Raising a lower bound one operator at a time: 4 electrons in 5 orbitals of [CH₂=CH···H···CHO]⁺ with H1 1.08 Å from C2 and 2.39 Å from C7

The reacting complex [CH₂=CH···H···CHO]⁺, with H1 1.08 Å from C2 and 2.39 Å from C7, in a straight line. It lies in the xy plane. Bond lengths in Å: C7–O 1.19. We keep 4 electrons in 5 localized RHF/6-31G orbitals, and freeze the other 26. Filled in the mean field: 1 = σ(H1–C2), 2 = πz(C7–O). Empty: 3 = σ*(H1–C2), 4 = πz*(C7–O), 5 = π*(C7–O).

Let a_p and b_p remove an up and a down electron from orbital p, and E_pq = a_p†a_q + b_p†b_q. Then H = Σ h_pq E_pq + ½ Σ (pq|rs) (E_pq E_rs − δ_qr E_ps) is defined by these rounded integrals, with h_pq = h_qp and (pq|rs) = (qp|rs) = (rs|pq). Any others are set to zero. That can drop small repulsion integrals, apart from their mean field, which we add to h. With that and the rounding, this H is only a model of the active space. Energies are in millihartree.
h11 = −1844, h22 = −1907, h33 = −921, h44 = −1467, h55 = −1609, h13 = −53, h15 = 4, h24 = 80, h35 = 41
(11|11) = 669, (11|22) = 165, (11|33) = 638, (11|44) = 188, (11|55) = 212, (22|22) = 630, (22|33) = 162, (22|44) = 523, (22|55) = 504, (33|33) = 655, (33|44) = 185, (33|55) = 208, (44|44) = 562, (44|55) = 517, (55|55) = 578
(13|13) = 158, (15|15) = 11, (24|24) = 157, (25|25) = 17, (35|35) = 4, (45|45) = 26
(11|13) = 10, (11|15) = 55, (11|24) = 20, (11|35) = 6, (22|13) = 21, (22|15) = −29, (22|24) = −120, (22|35) = 7, (33|13) = −5, (33|15) = 50, (33|24) = 20, (33|35) = 4, (44|13) = 27, (44|15) = −32, (44|24) = 21, (44|35) = 13, (55|13) = 33, (55|15) = −36, (55|24) = −4, (55|35) = 14
(13|24) = 5, (13|35) = 17, (14|45) = −3, (15|24) = −2, (24|35) = 6, (25|45) = 3

E₀ is the lowest energy of this finite-basis H for 4 electrons with total spin 0. ⟨H⟩ is linear in the moments γ_pq = ⟨E_pq⟩ and Γ(pq|rs) = ⟨E_pq E_rs⟩ − δ_qr γ_ps, the spin-free one- and two-electron reduced density matrices (RDMs). As H is real, we can take the state to be real, with γ_pq = γ_qp and Γ(pq|rs) = Γ(rs|pq) = Γ(qp|sr). Minimizing ⟨H⟩ over all values of the moments that meet a chosen set of necessary conditions is a semidefinite program, and gives a lower bound (the variational 2-RDM method, or bootstrap).

Our operators are the excitations E_pq, the triplet excitations M_pq = √6 b_p†a_q, the singlet pairs S_pq = b_q a_p + b_p a_q, the triplet pairs T_pq = √6 a_q a_p, the hole pairs S† and T†, and c_p = √2 a_p and c†. The square roots only clear fractions. Averaging a state over all directions of its spin leaves γ and Γ unchanged, so we always do so, for trial states too. Then γ and Γ determine the averages of our operators' products. Normal ordering gives
⟨E_pq†E_rs⟩ = δ_pr γ_qs + Γ(qp|rs)
⟨M_pq†M_rs⟩ = 3δ_pr γ_qs − Γ(qp|rs) − 2Γ(qs|rp)
⟨S_pq†S_rs⟩ = Γ(pr|qs) + Γ(ps|qr)

The N-representability conditions that we impose are:
- Sum rules, two for the number of electrons and one for the total spin: Σ γ_pp = 4, Σ_r Γ(pq|rr) = 3γ_pq and Σ_r Γ(pr|rq) = 0.
- Box bounds: 0 ≤ γ_pp ≤ 2, 0 ≤ Γ(pp|qq) ≤ 4, and any other γ is within ±1 and Γ within ±2.
- ⟨A†A⟩ ≥ 0 for each single operator A above.
- The square O†O has ⟨O†O⟩ ≥ 0 for every real combination O of the operators in a chosen basis, so that their moment matrix ⟨A†B⟩ is positive semidefinite. It has a block for each type of operator, and the constant 1 counts as type E. Complete blocks give the P (S, T), Q (S†, T†) and G (E, M) conditions.

This H is small enough to diagonalize, so we do that first. To make a trial state, we take the main kets of the exact lowest state, and optimize and round their amplitudes. This trial state, which we don't normalize, gives an upper bound. In its kets, pq creates the singlet pair a_p†b_q† + a_q†b_p†, and pp creates a_p†b_p†.
ψ = 200|11 22⟩ − 36|11 44⟩ − 17|22 33⟩ + 9|11 24⟩ − 3|11 55⟩ + 3|33 44⟩ − |24 33⟩
Its energy is U ≈ −5585.391, and its correlation energy, counted from its first ket, is 42. The orbitals hold 1.99, 1.93, 0.01, 0.07 and 0.00 electrons. By the gap we mean U minus the lower bound, and by a gain or loss a rise or fall of the lower bound. We also solve with complete blocks beforehand, and use that bound and E₀ to judge our progress and decide when to stop.

We start with the operators that act only within orbitals {1, 2, 3, 4}:
Block E: all but E15, E25, E35, E45, E51, E52, E53, E54 and E55
Block M: all but M15, M25, M35, M45, M51, M52, M53, M54 and M55
Block S: all but S15, S25, S35, S45 and S55
Block S†: all but S15†, S25†, S35†, S45† and S55†
Block T: all but T15, T25, T35 and T45
Block T†: all but T15†, T25†, T35† and T45†
Block c: all but c5
Block c†: all but c5†
The bound is then −6930.

At each step we look for single operators or small groups that would rule out the current minimizer, and shortlist them, mainly by cheap estimates that use ψ. We try each candidate by solving again, and keep the one that raises the bound most per operator. Those that we show or work through are picked afterwards: the winner, and a sample that favours large gains and violations. Choices are made before rounding, and ties or very near ties are broken arbitrarily. Gains, losses and computed bounds follow from the rounded gaps, so a very small gain or loss shows as zero. Moments, matrix entries, weights and other diagnostics are each rounded from unrounded values, so they can disagree in the last digits, or show as zero when small. Numbers are computed in floating point unless they are called proved. Proved bounds are rounded outwards, and the windows between them come from the printed numbers, as do percentages. By the minimizer we mean the optimal moments, taken near their analytic centre if they aren't unique.

The dual solution is a certificate: it writes ⟨H⟩ as the bound plus nonnegative terms, such as weighted squares. A term's slack is its value in ψ, so the slacks add up to the gap and show where the bound, or ψ, falls short. In a tight certificate, an operator's square can therefore have a large weight only if the operator nearly annihilates ψ. A certificate's split into squares isn't unique, so squares that we quote in different places can come from different splits.

Step 1. The gap is 1345. We try 39 candidates, and show 9.
Slack in each block or other part of the certificate, leaving out any that rounds to zero: box bounds 1345.
Terms with most slack, taking at most one from each block: 113(2 + Γ(11|15)) has 225; 103(2 + Γ(15|33)) has 205.
(a) The minimizer has Γ(13|53) = −2 (0.00 in ψ; coefficient 34 in ⟨H⟩, counting every term with this moment), Γ(11|55) = 0, Γ(15|51) = 0 and Γ(33|33) = 0.01. For O = S15 + S33,
⟨O†O⟩ = [Γ(11|55) + Γ(15|51)] + 2Γ(33|33) + 4Γ(13|53) = 0.00 + 0.02 − 8.00 = −7.98, against 0.03 in ψ.
Adding S15 would constrain Γ(11|15), Γ(13|53) and Γ(14|54), whose box-bound terms have slack 225 + 68 + 12 = 305. It gains 331.
(b) The minimizer has Γ(15|33) = −2 (0.00 in ψ; coefficient 100 in ⟨H⟩), γ33 = 0.01 and γ55 = 0. For O = E15 + E33,
⟨O†O⟩ = [γ55 + Γ(15|51)] + [γ33 + Γ(33|33)] + 2Γ(15|33) = 0.00 + 0.02 − 4.00 = −3.98, against 0.03 in ψ.
Adding E15 would constrain Γ(11|15), Γ(15|33), Γ(15|44), γ35 and 3 more, whose box-bound terms have slack 225 + 205 + 123 + 118 + 127 = 798. It gains 819.
(c) The minimizer has Γ(33|35) = 2 (0.00 in ψ; coefficient 8 in ⟨H⟩), γ35 = −1 (0.00 in ψ; coefficient 82 in ⟨H⟩), Γ(33|55) = 0 and Γ(35|53) = 0. For O = M33 + M35,
⟨O†O⟩ = [3γ33 − 3Γ(33|33)] + [3γ55 − 2Γ(33|55) − Γ(35|53)] + 2[3γ35 − 3Γ(33|35)] = 0.00 + 0.00 − 18.00 = −18.00, against less than 0.1 in ψ.
Adding M35 would constrain Γ(15|33), γ35, Γ(13|35), Γ(13|53) and 5 more, whose box-bound terms have slack 205 + 118 + 68 + 68 + 88 = 547. It gains 430.
Gains from other candidates: M15 → 596; S15† → 525; S35† → 237; T45 → 0; T25† → 0; c5 → 182.
We keep E15, which moves an electron from π*(C7–O) to σ(H1–C2). Since E15 takes an electron from the nearly empty π*(C7–O), it nearly annihilates ψ, and its square averages to about 0 there. The new certificate has E15 in the square of E15 + 0.67 E11 − 0.015 E24 − 1.43 + …, with weight 137, and its cross terms with E15 supply all of the coefficient −4 of Γ(15|42) in ⟨H⟩.

Step 2. The gap is 526. We try 36 candidates, and show 10.
Slack by part: box bounds 526.
Terms with most slack: 118(1 + γ35) has 118; 34(2 + Γ(13|35)) has 68; 34(2 + Γ(13|53)) has 68.
(a) The minimizer has Γ(13|53) = −2 (0.00 in ψ; coefficient 34 in ⟨H⟩), γ33 = 0.01, γ55 = 0.00, Γ(13|31) = 0 and Γ(35|53) = 0.00. For O = E13 + E35,
⟨O†O⟩ = [γ33 + Γ(13|31)] + [γ55 + Γ(35|53)] + 2Γ(13|53) = 0.01 + 0.00 − 4.00 = −3.99, against 0.01 in ψ.
Adding E35 would constrain γ35, Γ(13|35), Γ(13|53), Γ(35|44) and 4 more, whose box-bound terms have slack 118 + 68 + 68 + 28 + 60 = 342. It gains 344.
(b) The minimizer has Γ(13|35) = −2 (0.00 in ψ; coefficient 34 in ⟨H⟩), Γ(33|35) = 2 (0.00 in ψ; coefficient 8 in ⟨H⟩), Γ(13|33) = 0.00 and Γ(33|33) = 0.01. For O = E53 + 0.7 E13 − 0.7 E33,
⟨O†O⟩ = [γ33 + Γ(35|53)] + 0.49[γ33 + Γ(13|31)] + 0.49[γ33 + Γ(33|33)] + 1.4Γ(13|35) − 1.4Γ(33|35) − 0.98Γ(13|33) = 0.01 + 0.00 + 0.01 − 2.80 − 2.80 + 0.00 = −5.58, against 0.04 in ψ.
Adding E53 would constrain γ35, Γ(13|35), Γ(13|53), Γ(35|44) and 4 more, whose box-bound terms have slack 118 + 68 + 68 + 28 + 60 = 342. It gains 356.
(c) The minimizer has Γ(14|45) = 2 (0.00 in ψ; coefficient −6 in ⟨H⟩), γ44 = 0.07, Γ(14|41) = −0.05 and Γ(45|54) = 0.00. For O = E14 − E54,
⟨O†O⟩ = [γ44 + Γ(14|41)] + [γ44 + Γ(45|54)] − 2Γ(14|45) = 0.02 + 0.07 − 4.00 = −3.91, against 0.07 in ψ.
Adding E54 would constrain Γ(14|45) and Γ(14|54), whose box-bound terms have slack 12 + 12 = 24. It gains 22.
Gains from other candidates: E35, E53 and E55 → 381; M35 → 142; M53 → 159; S35 → 78; S55 → 127; S55† → 82; T25 → 0.
We keep E53, which moves an electron from σ*(H1–C2) to π*(C7–O). Since E53 takes an electron from the nearly empty σ*(H1–C2), it nearly annihilates ψ, and its square averages to only 0.014 there. The new certificate has E53 in the square of E53 + 0.05 E13 + 0.05 E31 + 0.26 + …, with weight 320, and its cross terms with E53 supply all of the coefficient 34 of Γ(13|53) in ⟨H⟩.

Step 3. The gap is 169.9. We try 35 candidates.
Terms with most slack: 26(2 + Γ(45|45)) has 52; 17(2 + Γ(25|25)) has 34; 11(2 + Γ(15|15)) has 22.
The off-diagonal moments that lower the minimizer's energy most, relative to ψ, are Γ(45|45) = −2 (0.01 in ψ; coefficient 26 in ⟨H⟩), Γ(25|25) = −2 (−0.03 in ψ; coefficient 17 in ⟨H⟩) and Γ(15|15) = −2 (0.00 in ψ; coefficient 11 in ⟨H⟩).
As a check, we then solve for each operator not yet in block E, with these gains: E25 → 12.0; E35 → 25.2; E45 → 23.6; E51 → 21.5; E52 → 10.4; E54 → 21.8; E55 → 0.0.
And for each not yet in block M: M15 → 12.8; M25 → 11.9; M35 → 16.1; M45 → 21.2; M51 → 11.3; M52 → 6.7; M53 → 14.6; M54 → 21.6; M55 → 0.0.
And for each not yet in block S: S15 → 26.1; S25 → 11.7; S35 → 0.4; S45 → 12.0; S55 → 127.5.
And for each not yet in block S†: S15† → 11.4; S25† → 11.8; S35† → 0.0; S45† → 10.4; S55† → 82.6.
And for each not yet in block T: T15 → 11.8; T25 → 9.7; T35 → 0.1; T45 → 11.8.
And for each not yet in block T†: T15† → 0.0; T25† → 11.1; T35† → 0.0; T45† → 6.5.
And for each not yet in block c: c5 → 11.5.
The best of these is also the best of our candidates. We keep S55, which takes a singlet pair from π*(C7–O). To see why S55 and S22 go together, note that S55|11 55⟩ = S22|11 22⟩. These kets have amplitudes −3 and 200 in ψ, so they cancel in S55 + 0.015 S22. Its square averages to 0.0000062 in ψ, against 0.00086 for S55 alone. The new certificate has S55 in the square of S55 + 0.05 S44 − 0.04 S13 + 0.03 S22 + …, with weight 123, and its cross terms with S55 supply all of the coefficient 26 of Γ(45|45) in ⟨H⟩.

In tables, O combines the new operators, and perhaps some already in the basis, so that its square has a negative average at the minimizer.

Step 4. The gap is 42.4. We try 30 candidates, and show 10.
Off the diagonal, the energy is lowered most by γ35 = −0.17 (0.00 in ψ; coefficient 82 in ⟨H⟩), Γ(13|13) = −0.25 (−0.17 in ψ; coefficient 158 in ⟨H⟩) and Γ(14|45) = 2 (0.00 in ψ; coefficient −6 in ⟨H⟩).
The minimizer has Γ(14|54) = 2 (0.00 in ψ; coefficient −6 in ⟨H⟩), γ44 = 0.07, γ55 = 0.00, Γ(14|41) = −0.04 and Γ(45|54) = 0.00. For O = E14 − E45,
⟨O†O⟩ = [γ44 + Γ(14|41)] + [γ55 + Γ(45|54)] − 2Γ(14|54) = 0.03 + 0.00 − 4.00 = −3.97, against less than 0.01 in ψ.
Adding E45 would constrain Γ(14|54) and Γ(14|45), whose box-bound terms have slack 12.0 + 3.6 = 15.6. It gains 23.5.
Other candidates:
add | O | ⟨O†O⟩ | in ψ | gain
E54 | E14 − E54 | −3.9 | 0.07 | 21.7
M15 | M15 − M22 | −8.0 | 0.01 | 12.7
M45 | M14 + M45 | −12 | <0.1 | 21.8
M51 | M22 − 0.5 M51 | −2.5 | 1.5 | 11.3
M54 | M54 + 0.6 M41 | −4.9 | 2.3 | 21.6
S15 | S15 − S44 | −7.9 | 0.13 | 25.9
S45 | S14 − S45 | −4.0 | 0.07 | 12.0
S25† | S12† + S25† | −3.9 | 0.07 | 11.8
T45 | T14 − T45 | −3.9 | 0.20 | 11.7
We keep S15, which takes a singlet pair from σ(H1–C2) and π*(C7–O).

Step 5. The gap is 16.45. We try 29 candidates, and show 9.
Terms with most slack: 4.3(2 − Γ(14|45)) has 8.6; 1.7(2 + Γ(12|25)) has 3.4; the square of E53 − 0.62 E11 + 0.21 E13 + 1.4 + … with weight 97 has 2.8.
(a) The minimizer has Γ(12|25) = −2 (0.00 in ψ; coefficient 0 in ⟨H⟩), γ11 = 1.97, γ22 = 1.93, Γ(11|55) = 0.00, Γ(15|22) = −0.01, Γ(15|51) = 0.00 and Γ(22|22) = 1.93. For O = M22 − 0.5 M51,
⟨O†O⟩ = [3γ22 − 3Γ(22|22)] + 0.25[3γ11 − 2Γ(11|55) − Γ(15|51)] + [2Γ(12|25) + Γ(15|22)] = 0.00 + 1.48 − 4.01 = −2.53, against 1.5 in ψ.
Adding M51 would constrain Γ(14|45) and Γ(12|25), whose box-bound terms have slack 8.6 + 3.4 = 12.0. It gains 11.69.
(b) The minimizer has Γ(14|45) = 2 (0.00 in ψ; coefficient −6 in ⟨H⟩), Γ(11|44) = 0.09, Γ(14|41) = −0.04, Γ(15|44) = 0.00, Γ(44|55) = 0.00 and Γ(45|54) = 0.00. For O = S14 − S45,
⟨O†O⟩ = [Γ(11|44) + Γ(14|41)] + [Γ(44|55) + Γ(45|54)] − 2[Γ(14|45) + Γ(15|44)] = 0.05 + 0.00 − 4.00 = −3.95, against 0.07 in ψ.
Adding S45 would constrain Γ(14|45), whose box-bound term has slack 8.6. It gains 11.94.
(c) The minimizer has γ55 = 0.00. For O = M15 − M22,
⟨O†O⟩ = [3γ55 − 2Γ(11|55) − Γ(15|51)] + [3γ22 − 3Γ(22|22)] + 2[2Γ(12|25) + Γ(15|22)] = 0.00 + 0.00 − 8.02 = −8.02, against 0.01 in ψ.
Adding M15 would constrain Γ(14|45) and Γ(12|25), whose box-bound terms have slack 8.6 + 3.4 = 12.0. It gains 14.04.
Gains from other candidates: E54 → 11.75; M45 → 9.67; M52 → 7.75; S25† → 11.76; T25 → 9.75; T45 → 11.82.
We keep M15, which moves an electron from π*(C7–O) to σ(H1–C2) and flips its spin.

If a square averages to −v at the minimizer, forcing it up to zero should raise the bound by about kv²/2, where k is its stiffness. A new operator often gains more than that, since it allows other squares too. One extra solve gives the stiffness of every square: 1/k = gᵀ(∇²Φ)⁻¹g, where g is the gradient of that average with respect to the independent moments, and Φ = −μ Σ log det is the interior-point solver's barrier, summed over the blocks and scalar inequalities, at the central path's point with μ = gap/200. These estimates can be a poor guide, so we leave them out at steps where box bounds account for much of the gap, and out of a step's table, or its set of worked examples, if that has an estimate far above the gap.

Step 6. The gap is 2.405. We try 22 candidates, and show 6.
Slack by part: E 1.98, M 0.07, S 0.31, S† 0.05.
Terms with most slack: the square of E53 + 0.77 E13 − 0.37 E11 + 0.93 + … with weight 61 has 1.8.
The minimizer has Γ(24|53) = −0.16 (0.00 in ψ; coefficient 12 in ⟨H⟩), γ33 = 0.02, γ55 = 0.00, Γ(22|33) = 0.00, Γ(23|32) = 0.00, Γ(23|54) = 0, Γ(44|55) = 0.00 and Γ(45|54) = 0.00. For O = M45 − 0.9 M23,
⟨O†O⟩ = [3γ55 − 2Γ(44|55) − Γ(45|54)] + 0.81[3γ33 − 2Γ(22|33) − Γ(23|32)] + 1.8[Γ(23|54) + 2Γ(24|53)] = 0.00 + 0.05 − 0.58 = −0.53, against 0.002 in ψ.
Adding M45 would give the enlarged matrix the lowest eigenvalue −0.29, whose eigenvector's square has stiffness 0.0061, which suggests a gain of less than 0.001. It gains 0.000. The new minimizer satisfies this square mainly by moving Γ(23|54) from 0 to 0.32.
Other candidates:
add | lowest eigenvector of the enlarged matrix | eigenvalue −v | eigenvector's square in ψ | k | kv²/2 | gain
E25 | 0.7 E12 + 0.7 E25 + 0.05 E23 + 0.03 E14 + … | −0.0082 | 0.0073 | 1.4 | <0.001 | 0.010
E35 | 0.7 E35 + 0.7 E24 + 0.1 E42 + 0.06 E44 + … | −0.15 | 0.001 | 280 | 3.2 | 1.616
M25 | 0.7 M25 + 0.6 M43 − 0.3 M12 + 0.2 M23 + … | −0.069 | 0.018 | 0.0078 | <0.001 | 0.012
M35 | 0.7 M35 − 0.7 M24 + 0.1 M42 + 0.07 M22 + … | −0.16 | 0.001 | 0.0015 | <0.001 | 0.192
S15† | 0.8 S22† + 0.6 S15† − 0.3 S13† + 0.1 S44† + … | −0.012 | 0.0049 | 44 | 0.003 | 0.047
We keep E35, which moves an electron from π*(C7–O) to σ*(H1–C2).

Step 7. The gap is 0.789. We try 20 candidates, and show 10.
Slack by part: E 0.50, M 0.03, S 0.26.
Terms with most slack: the square of E33 + E11 − 0.82 E13 − 1.28 + … with weight 112 has 0.31; the square of S55 + 0.12 S13 + 0.1 S33 + 0.08 S15 + … with weight 109 has 0.25.
(a) The minimizer has Γ(15|24) = 0.05 (0.00 in ψ; coefficient −4 in ⟨H⟩). For A = E24, B = E42, C = E22 and D = E51,
⟨A†A⟩ = γ44 + Γ(24|42) = 0.07155
⟨A†B⟩ = Γ(24|24) = −0.3498, ⟨B†B⟩ = γ22 + Γ(24|42) = 1.935
⟨A†C⟩ = γ24 + Γ(22|24) = 0.1590, ⟨B†C⟩ = Γ(22|24) = 0.088, ⟨C†C⟩ = γ22 + Γ(22|22) = 3.86
⟨A†D⟩ = Γ(15|24) = 0.054, ⟨B†D⟩ = Γ(15|42) = −0.009, ⟨C†D⟩ = Γ(15|22) = 0.02, ⟨D†D⟩ = γ11 + Γ(15|51) = 1.98
So O = A + 0.18B − 0.05C − 0.03D has ⟨O†O⟩ = −0.00082, against 0.0021 in ψ.
Adding E51 would give eigenvalue −0.0024 and stiffness 40000, so we expect 0.12. It gains 0.224.
(b) The minimizer has Γ(35|44) = −0.015 (0.000 in ψ; coefficient 26 in ⟨H⟩) and Γ(33|44) = 0.029 (0.001 in ψ). For A = M43 and B = M45,
⟨A†A⟩ = 3γ33 − 2Γ(33|44) − Γ(34|43) = 0.003
⟨A†B⟩ = 3γ35 − Γ(34|45) − 2Γ(35|44) = 0.020, ⟨B†B⟩ = 3γ55 − 2Γ(44|55) − Γ(45|54) = 0.005
So O = A − B has ⟨O†O⟩ = −0.032, against 0.043 in ψ.
Adding M45 would give eigenvalue −0.019 and stiffness 0.0041, so we expect less than 0.001. It gains 0.000. The new minimizer satisfies this square mainly by moving Γ(34|45) from 0.002 to 0.022.
(c) The minimizer has Γ(12|52) = −0.021 (0.000 in ψ; coefficient 0 in ⟨H⟩) and Γ(11|22) = 3.862 (3.839 in ψ). For A = M12 and B = M25,
⟨A†A⟩ = 3γ22 − 2Γ(11|22) − Γ(12|21) = 0.00
⟨A†B⟩ = −3Γ(12|52) = 0.064, ⟨B†B⟩ = 3γ55 − 2Γ(22|55) − Γ(25|52) = 0.01
So O = A − 0.9B has ⟨O†O⟩ = −0.11, against 0.043 in ψ.
Adding M25 would give eigenvalue −0.065 and stiffness 0.059, so we expect less than 0.001. It gains 0.027.
Gains from other candidates: M51 → 0.075; S45 → 0.001; S15† → 0.025; S55† → 0.176; T25 → 0.006; T35 → 0.012; T45 → 0.000.
We keep E51, which moves an electron from σ(H1–C2) to π*(C7–O).

With 7 operators added, the bound is −5585.956 and the gap is 0.565. We stop here, because little is left to gain in this way.

To judge what completing one block would gain, we can add up kv²/2 over the negative eigenvectors that it would have at the last minimizer:
block | lowest eigenvalue | Σ kv²/2 | gain
E | −0.0064 | <0.001 | 0.013
M | −0.030 | <0.001 | 0.109
S | −0.011 | <0.001 | 0.021
S† | −0.012 | 0.001 | 0.158
T | −0.0072 | 0.002 | 0.023
T† | 0.0018 | 0 | 0.000
Completing every block, which gives all of P, Q and G, would leave a gap of 0.314. Adding the T1 and T2 conditions as well, ⟨O†O + OO†⟩ ≥ 0 for every cubic O, would leave 0.193.

The sum-of-squares certificate for the conditions that we chose, rounded to rational numbers and verified in exact arithmetic, proves E₀ ≥ −5585.956. These are some of its main squares:
weight | operator | slack
372 | E13 − 0.1 E33 − 0.09 E11 + 0.23 + … | 0.10
221 | E24 − 0.27 E22 + 0.18 E42 + 0.24 + … | 0.05
139 | E33 + E11 − 0.4 E22 − 1.19 + … | 0.08
96 | S33 + 0.09 S11 + … | 0.003
95 | S11† + 0.09 S33† + … | 0.003
69 | M24 + 0.52 M22 + 0.28 M11 + 0.25 M33 + … | 0.003
The sum E11 + E33 counts the electrons in σ(H1–C2) and σ*(H1–C2) together, and that number fluctuates much less than its parts: its variance is 0 in ψ, against 0.029 for E33 alone.

With the trial state, we have proved −5585.956 ≤ E₀ ≤ −5585.391, a window of 0.565, or 1.3% of ψ's correlation energy. Our earlier diagonalization gave E₀ ≈ −5585.583, so the lower bound is off by 0.373 and the upper by 0.192.